Diffusion coefficient of a generalized exclusion process with up to 2 particles a site

Each site of an infinite chain holds 0 to 2 particles. Strings of adjacent sites change at these rates:
10 ⇌ 01: 4 both ways
11 ⇌ 02: 2 both ways
20 ⇌ 11: 2 both ways
21 ⇌ 12: 1 both ways
In equilibrium the sites are independent, and 0, 1, 2 have probabilities 4/7, 2/7, 1/7. Particles are conserved, so there is no gap: if nothing else is conserved, hydrodynamics predicts that a wave of small wave number k relaxes at the rate Dk². Bound the Green–Kubo coefficient D.

Bounds are rounded outwards (lower ones down, upper ones up). Percentages come from the printed bounds, and the one after “at least” is rounded down.

The density is 4/7, and the particle number's variance per site is χ = 26/49. By the Varadhan–Spohn formula, Dχ is the infimum of ΣPc(d + δG)². The sum is over the forward moves, of probability P, rate c and particle displacement d, and δG is the change in any weighted count G of local patterns. G = 0 gives Dχ ≤ (8/49)(4) + (4/49)(2) + (4/49)(2) + (2/49) = 50/49, so D ≤ 25/13.

Upper bounds. Let N count a pattern, with * for any site. Scaling one count optimally removes b²/A, where b = ΣPc·d·δG and A = ΣPc·δG². For G = N(12) − N(21), the flux Pc splits by (d, δG) as (1, −1): 288/2401, (1, 0): 1602/2401, (1, 1): 496/2401, (1, 2): 64/2401. The distinct gains from a pattern of up to 3 sites that contains no 0, alone or less its mirror image:
G | b | A | D ≤
N(12) | 24/343 | 480/2401 | 1.877
N(112) | 48/2401 | 0.1044 | 1.916
N(122) | 24/2401 | 0.03264 | 1.918
N(12) − N(21) | 48/343 | 1040/2401 | 1.838
N(112) − N(211) | 96/2401 | 0.1858 | 1.907
N(122) − N(221) | 48/2401 | 0.06025 | 1.911
Together, N(12) − N(21), N(1*2) − N(2*1) and N(112) − N(211) have A = [[1040/2401,−304/2401,0.1104], [−304/2401,1440/2401,0.1695], [0.1104,0.1695,0.1858]] and b = (48/343, 0, 96/2401). The weights −A⁻¹b = (−0.388, −0.116, 0.121) remove b·A⁻¹b, and give D ≤ 1.830.

Lower bounds. Take other reversible rates a, of either sign, on the same moves, such that forward minus backward rates in a window equal h(window less its last site) − h(window less its first). Then ΣPa·δG = 0 for every G, and Cauchy–Schwarz gives Dχ ≥ (ΣPad)²/Σ(Pa²/c).
With each rule padded to 2 sites, take a = 1 for 10→01, 1 for 11→02, 1 for 20→11, and otherwise 0. Then h = [1] + [2], where brackets test a pattern. So Dχ ≥ (16/49)²/(6/49), and D ≥ 64/39.
With each rule padded to 4 sites, take a = 9 for 0100→0010, 10 for 0101→0011, 7 for 0102→0012, 10 for 1100→1010, 11 for 1101→1011, 8 for 1102→1012, 7 for 2100→2010, 8 for 2101→2011, 5 for 2102→2012, 6 for 0110→0020, 8 for 0111→0021, 8 for 0112→0022, 4 for 1110→1020, 6 for 1111→1021, 6 for 1112→1022, 4 for 2110→2020, 6 for 2111→2021, 6 for 2112→2022, 6 for 0200→0110, 4 for 0201→0111, 4 for 0202→0112, 8 for 1200→1110, 6 for 1201→1111, 6 for 1202→1112, 8 for 2200→2110, 6 for 2201→2111, 6 for 2202→2112, 1 for 0210→0120, 2 for 0211→0121, 1 for 0212→0122, 2 for 1210→1120, 3 for 1211→1121, 2 for 1212→1122, 1 for 2210→2120, 2 for 2211→2121, 1 for 2212→2122. Then h = 9[*1*] + [*11] − 2[*12] + 6[*2*] + 2[*21] + 2[*22] − [1*1] + 2[1*2] + [11*] − 4[111] − 4[112] + 2[12*] − 4[122] + 2[2*1] + 2[2*2] − 2[21*] − 4[211] + 2[22*] − 4[221] − 4[222]. So Dχ ≥ (862/343)²/(15828/2401), and D ≥ 1.805.

Optimizing over all patterns, or all such rates, within a window:
sites | independent choices of a | D ≥ | D ≤ | seconds
2 | 2 | 1.646 | 1.838 | <0.01
3 | 2 | 1.646 | 1.8293 | 0.01
4 | 8 | 1.808 | 1.8281 | 0.1
5 | 16 | 1.812 | 1.8279 | 0.9
6 | 54 | 1.8250 | – | 0.6

So 1.8250 ≤ D ≤ 1.8279, a width of 0.16% of the upper bound. The uncorrelated estimate G = 0 is too high by at least 5.2%. With the same rates at other densities (a on 5 sites, G on 4):
density | bound from G = 0 | D ≥ | D ≤
20/343 | 3.449 | 3.440 | 3.442
8/43 | 2.771 | 2.729 | 2.737
24/19 | 1.325 | 1.225 | 1.232
180/103 | 1.077 | 1.041 | 1.043